The Hartree–Fock weight in OHCHCHCHCHCHO, from energy moments

C₅H₆O₂ is the planar all-trans zigzag OH–CH–CH–CH–CH–CH–O, numbered 1 to 7 in that order. Its chain bonds lie in the yz plane at ±30° to +y, with the even atoms towards +z, and all its angles are 120°, with the zigzag continued by the H on O1. It has O1–C2 = 1.34, C2–C3 = 1.35, C3–C4 = 1.45, C4–C5 = 1.36, C5–C6 = 1.46, C6–O7 = 1.22, O–H = 0.97 and C–H = 1.09 Å. Ĥ is the Coulomb Hamiltonian of 8 π electrons (44 more are frozen) in 7 orbitals: π₁² π₂² π₃² π₄² of Hartree–Fock (RHF) in cc-pVDZ, and the 3 virtual π combinations closest to the STO-3G space. Its rounded integrals define a finite-basis problem, not the continuum one. Energies are in mEh, with totals counted from E(RHF) = −342.532 Eh. The Fock levels are π₁ −600 (74% on O1), π₂ −521 (46% on O7), π₃ −435 (30% on C4), π₄ −309 (30% on C5), π₅ 155 (27% on C4), π₆ 297 (29% on C6) and π₇ 398 (27% each on C4 and C5). Percentages are uncertified weights of orbitals on atoms and, below, of vectors in excitations i → a of the RHF determinant (only the largest are listed).

ψ is the lowest of 490 ¹A′ states (in Cs), with energy E₀. Bound w = |⟨Φ|ψ⟩|², for the RHF determinant Φ, from its Lanczos coefficients a_k (diagonal) and b_k, which encode its energy moments, and a sharp floor under the second level. Bounds are rounded outwards. Widths are taken from the printed bounds; other table entries, intermediate steps and diagnostics use unrounded values.

As exceptions, (V/D)², the share of the variance and the share of the slack come from the printed numbers.

The second ¹A′ level (17% π₄² → π₅²), rounded down, is β = 230. A verified Cholesky factorization of Ĥ − β plus a rank-one term proves that only ψ lies below it (this step needs the whole matrix, and is not timed below). So w is Φ's whole weight below 230. These are the heaviest excitations in ψ, each with the norm V and mean energy D of its part of ĤΦ, and the first-order weight (V/D)² (all uncertified):
excitation | coupling V | energy D | (V/D)² | weight in ψ
π₄² → π₅² | 59 | 557 | 0.011 | 0.013
π₃ π₄ → π₅ π₇ | 56 | 1036 | 0.0029 | 0.0081
π₃ π₄ → π₅ π₆ | 58 | 937 | 0.0038 | 0.0065
π₂² → π₅ π₆ | 67 | 1306 | 0.0026 | 0.0053
π₃² → π₅² | 56 | 782 | 0.0051 | 0.0046

Their V² make up 30% of the variance, b₁² = 243.44². With a₁ = 0, Cantelli's inequality gives w ≥ 230²/(230² + 243.44²) ≈ 0.471. Next, a₂ = 842.96, so the Ritz values are 421.48 ∓ √(421.48² + 243.44²) = −65.25 and 908.21. As E₀ is below the first, averaging (Ĥ − 908.21)² in Φ gives w ≤ (243.44² + 908.21²)/973.46² ≈ 0.933 (Gauss). For the other side, the pivots of the Lanczos matrix minus β start from d₁ = −230, with d₂ = 842.96 − 230 + 243.44²/230 = 870.6. Closing the chain with a* = β + b₂²/d₂ = 230 + 385.15²/870.6 = 400.4 makes β an eigenvalue, with the levels −93.2, 230 and 1106.6 (Gauss–Radau) and the lowest eigenvector (1, −0.3830, 0.2988). No spectrum with these moments has less weight below β (Chebyshev–Markov–Stieltjes), so w ≥ 1/(1 + 0.3830² + 0.2988²) ≈ 0.809.

Repeating this for 9 steps (0.9 ms to find a_k and b_k), the lowest levels also enclose E₀ (Lehmann, Ritz). The last column uses the uncertified w = 0.8970:
k | a_k | b_k | d_k | a* | E₀ ≥ | E₀ ≤ | w ≥ | w ≤ | width/(1 − w)
1 | 0 | 243 | −230 | −28 | −257.7 | 0 | 0.471 | 1 | 5.1
2 | 843 | 385 | 871 | 400 | −93.3 | −65.2 | 0.809 | 0.933 | 1.2
3 | 1360 | 635 | 960 | 650 | −78.6 | −72.9 | 0.878 | 0.913 | 0.34
4 | 1582 | 855 | 933 | 1014 | −76.5 | −74.7 | 0.891 | 0.905 | 0.14
5 | 1819 | 878 | 806 | 1188 | −76.00 | −75.41 | 0.8950 | 0.9003 | 0.051
6 | 2309 | 1107 | 1122 | 1322 | −75.85 | −75.63 | 0.8963 | 0.8986 | 0.022
7 | 2040 | 904 | 718 | 1368 | −75.808 | −75.741 | 0.89672 | 0.89755 | 0.0081
8 | 2347 | 1162 | 979 | 1610 | −75.797 | −75.772 | 0.89685 | 0.89719 | 0.0033
9 | 2646 | 1045 | 1036 | 1285 | −75.7920 | −75.7841 | 0.89692 | 0.89704 | 0.0012

At k = 3, 54% of the slack is in the lower bound, whose spectrum puts 0.059 at 230. The true second level has 0.00015, and the heaviest excited levels have 0.017 at 243 (73% π₄ → π₅), 0.0094 at 466 (33% π₄² → π₅²) and 0.016 at 857 (22% π₂² → π₅ π₆), uncertified. Lowering β to 77 or −15 would leave w ≥ 0.808 or 0.523. Knowing E₀ = −75.79 would give Eckart's w ≥ 230/305.79 ≈ 0.752, and Gordon's w ≤ 1/(1 + (75.79/243.44)²) ≈ 0.912, and then [0.882, 0.902] at k = 2, [0.8944, 0.8986] at k = 3 and [0.8962, 0.8975] at k = 4.

Varying O1–C2, with new orbitals each time:
O1–C2 | b₁ | a₂ | b₂ | β | w ≥ (Cantelli) | w at k = 2 | w later | heaviest excitation
1.20 Å | 241 | 893 | 405 | 229 | 0.473 | [0.814, 0.940] | [0.9035, 0.9061] at k = 6 | 1.1% π₄² → π₅²
1.34 Å | 243 | 843 | 385 | 230 | 0.471 | [0.809, 0.933] | [0.8963, 0.8986] at k = 6 | 1.3% π₄² → π₅²
1.50 Å | 245 | 813 | 373 | 224 | 0.454 | [0.800, 0.929] | [0.8905, 0.8951] at k = 5 | 1.6% π₄² → π₅²
1.60 Å | 246 | 803 | 369 | 222 | 0.448 | [0.797, 0.927] | [0.8891, 0.8932] at k = 5 | 1.7% π₄² → π₅²

So w falls at each step up to 1.50 Å.